Grand potential of free fermions on a two-dimensional net with coordination 3, 5 and 6 at T = 1

The infinite net has sites A, B, C and D in each cell (r₁,r₂). The bonds are A–A(0,1), A–B, A–B(−1,0), A–C, A–C(0,−1), B–B(0,1), B–D, B–D(0,−1), C–D, D–D(0,1) and their translates, where a bare letter means cell 0. Spinless fermions hop with the one-particle matrix h, whose elements are −1 on every bond, with site energies 1 measured from the chemical potential. With Boltzmann's constant 1, bound W = 1/2 − T ln 2 − Ω, where Ω is the grand potential per site.

Bounds are rounded outwards (lower ones down, upper ones up), and the gaps between them come from the printed numbers.

Over h's eigenvalues ε, Ω = ⟨ε⟩/2 − T⟨ln 2cosh(ε/2T)⟩. So W is the mean of g(x) = ln cosh((1/2)√x) over the spectrum of x = h². As a sum of T ln(1 + x/ν²) over Matsubara frequencies ν, g has derivatives of alternating sign. The absolute entries of h map the site weights (4, 4, 2, 3) to (24, 26, 13, 19), at most 13/2 times as much, so x ≤ 169/4.

Summing the squares in a row of hᵏ gives the diagonal of h²ᵏ.
At A, h²: 7×1² = 7; h⁴: 7² + 8×2² + 12×1² = 93; h⁶: 18² + 16² + 15² + 2×13² + 2×9² + 2×5² + 2×4² + 14×3² + 2×2² + 14×1² = 1535.
At B, h²: 7×1² = 7; h⁴: 7² + 10×2² + 8×1² = 97; h⁶: 18² + 16² + 2×15² + 13² + 2×10² + 4×4² + 14×3² + 8×2² + 8×1² = 1629; h⁸: 97² + 3×44² + 3×42² + 2×34² + 2×30² + 4×27² + 2×23² + 2×15² + 4×8² + 2×7² + 8×6² + 2×5² + 16×4² + 4×3² + 8×2² + 8×1² = 30069.
At C, h²: 4×1² = 4; h⁴: 4² + 3×2² + 10×1² = 38; h⁶: 12² + 2×9² + 8² + 2×4² + 7×2² + 14×1² = 444; h⁸: 38² + 2×27² + 24² + 2×18² + 4×15² + 2×12² + 2×8² + 6×6² + 4×4² + 8×3² + 11×2² + 12×1² = 5850.
At D, h²: 6×1² = 6; h⁴: 6² + 5×2² + 8×1² = 64; h⁶: 12² + 2×11² + 3×10² + 2×5² + 4×3² + 5×2² + 10×1² = 802; h⁸: 64² + 2×34² + 2×29² + 24² + 2×17² + 2×15² + 2×14² + 2×13² + 2×9² + 4×7² + 2×6² + 12×4² + 2×3² + 13×2² + 8×1² = 11124.

For k = 0, 1, …, the moments mₖ = ⟨xᵏ⟩ begin 1, 6, 73, 2205/2, 18835, 350361, 13849649/2, 142960880. The means of (169/4 − x)xᵏ begin 145/4, 361/2, 7927/4, 221965/8, 1781671/4, 31511711/4.

A Gauss, Radau or Lobatto rule replaces the spectrum by a few weighted nodes with the same moments up to order K, fixing none, one or both ends of x's range as nodes. The others are the roots of a polynomial that is orthogonal under the weight which vanishes at those ends. The rule integrates a Hermite interpolant of g, whose remainder has one sign, so rules with a node at 0 give lower bounds and the others upper bounds.
K = 1: Lobatto gives (145/169) g(0) + (24/169) g(169/4), so W ≥ 0.363.
   Gauss gives g(6), so W ≤ 0.615.
K = 2: Radau gives (37/73) g(0) + (36/73) g(73/6), so W ≥ 0.533.
   Radau gives 0.9726 g(722/145) + 0.02739 g(169/4) ≈ 0.5102 + 0.0701, so W ≤ 0.581.
K = 3: Lobatto gives 0.4689 g(0) + 0.5257 g(7927/722) + 0.005393 g(169/4) ≈ 0 + 0.525 + 0.014, so W ≥ 0.539.
   Gauss, from the roots of 74x² − 1329x + 2572, gives 0.7200 g(2.206) + 0.2800 g(15.75) ≈ 0.183 + 0.367, so W ≤ 0.550.
K = 4: Radau, from the roots of 5144x² − 130110x + 637795, gives 0.3648 g(0) + 0.48720 g(6.6507) + 0.1480 g(18.64) ≈ 0 + 0.3261 + 0.2189, so W ≥ 0.5450.
   Radau, from the roots of 418754x² − 6912779x + 11528024, gives 0.6798 g(1.882) + 0.3189 g(14.63) + 0.001329 g(169/4) ≈ 0.1488 + 0.3957 + 0.0034, so W ≤ 0.5479.
K = 5: Lobatto, from the roots of x² − 23.514188x + 104.45217, gives 0.3453 g(0) + 0.4740938 g(5.945288) + 0.1802747 g(17.56890) + 0.0003349 g(169/4) ≈ 0 + 0.289058 + 0.255562 + 0.000857, so W ≥ 0.54547.
   Gauss, from the roots of 155098x³ − 4974172x² + 38109182x − 36536081, gives 0.55340 g(1.1155) + 0.366869 g(10.1502) + 0.0797336 g(20.8055) ≈ 0.07382 + 0.34498 + 0.12741, so W ≤ 0.54621.

Gaps are relative to the last row's midpoint, W ≈ 0.546, and K = 9 is skipped.
K | W ≥ | W ≤ | gap/W
6 | 0.54595 | 0.54613 | 0.033%
7 | 0.545977 | 0.546029 | 0.0095%
8 | 0.546008 | 0.546023 | 0.0027%
10 | 0.5460127 | 0.5460138 | 0.00020%
11 | 0.54601285 | 0.54601314 | 5.3×10⁻⁵%
These rules and 20 exact moments took 0.2 s. The high-temperature series begins 3/4 − 73/192 + 49/128 − 64039/129024 ≈ 0.2563, with growing terms from the second on. Over a range of T, K = 8 gives:
T | W ≥ | W ≤
4 | 0.181905 | 0.181906
2 | 0.336597 | 0.336598
1 | 0.546008 | 0.546023
1/2 | 0.7394 | 0.7407
1/4 | 0.867 | 0.879

Now reverse the hopping's sign on the D–D(0,1) bonds.
At A, h²: 7×1² = 7; h⁴: 7² + 8×2² + 12×1² = 93; h⁶: 18² + 16² + 15² + 2×13² + 2×9² + 2×5² + 2×4² + 12×3² + 4×2² + 16×1² = 1527.
At B, h²: 7×1² = 7; h⁴: 7² + 10×2² + 8×1² = 97; h⁶: 18² + 17² + 16² + 2×12² + 2×11² + 4×4² + 12×3² + 10×2² + 10×1² = 1621.
At C, h²: 4×1² = 4; h⁴: 4² + 3×2² + 10×1² = 38; h⁶: 12² + 2×9² + 8² + 2×6² + 2×4² + 9×2² + 14×1² = 524.
At D, h²: 6×1² = 6; h⁴: 6² + 2×3² + 5×2² + 6×1² = 80; h⁶: 18² + 2×13² + 3×12² + 2×6² + 2×5² + 2×4² + 7×2² + 14×1² = 1290.
The moments become 1, 6, 77, 2481/2, 21827, 404541, …, first differing at m₂. With the same K for both models, it takes K = 4 to prove that this raises Ω, by W ≤ 0.5434 against the old bound, W ≥ 0.5450.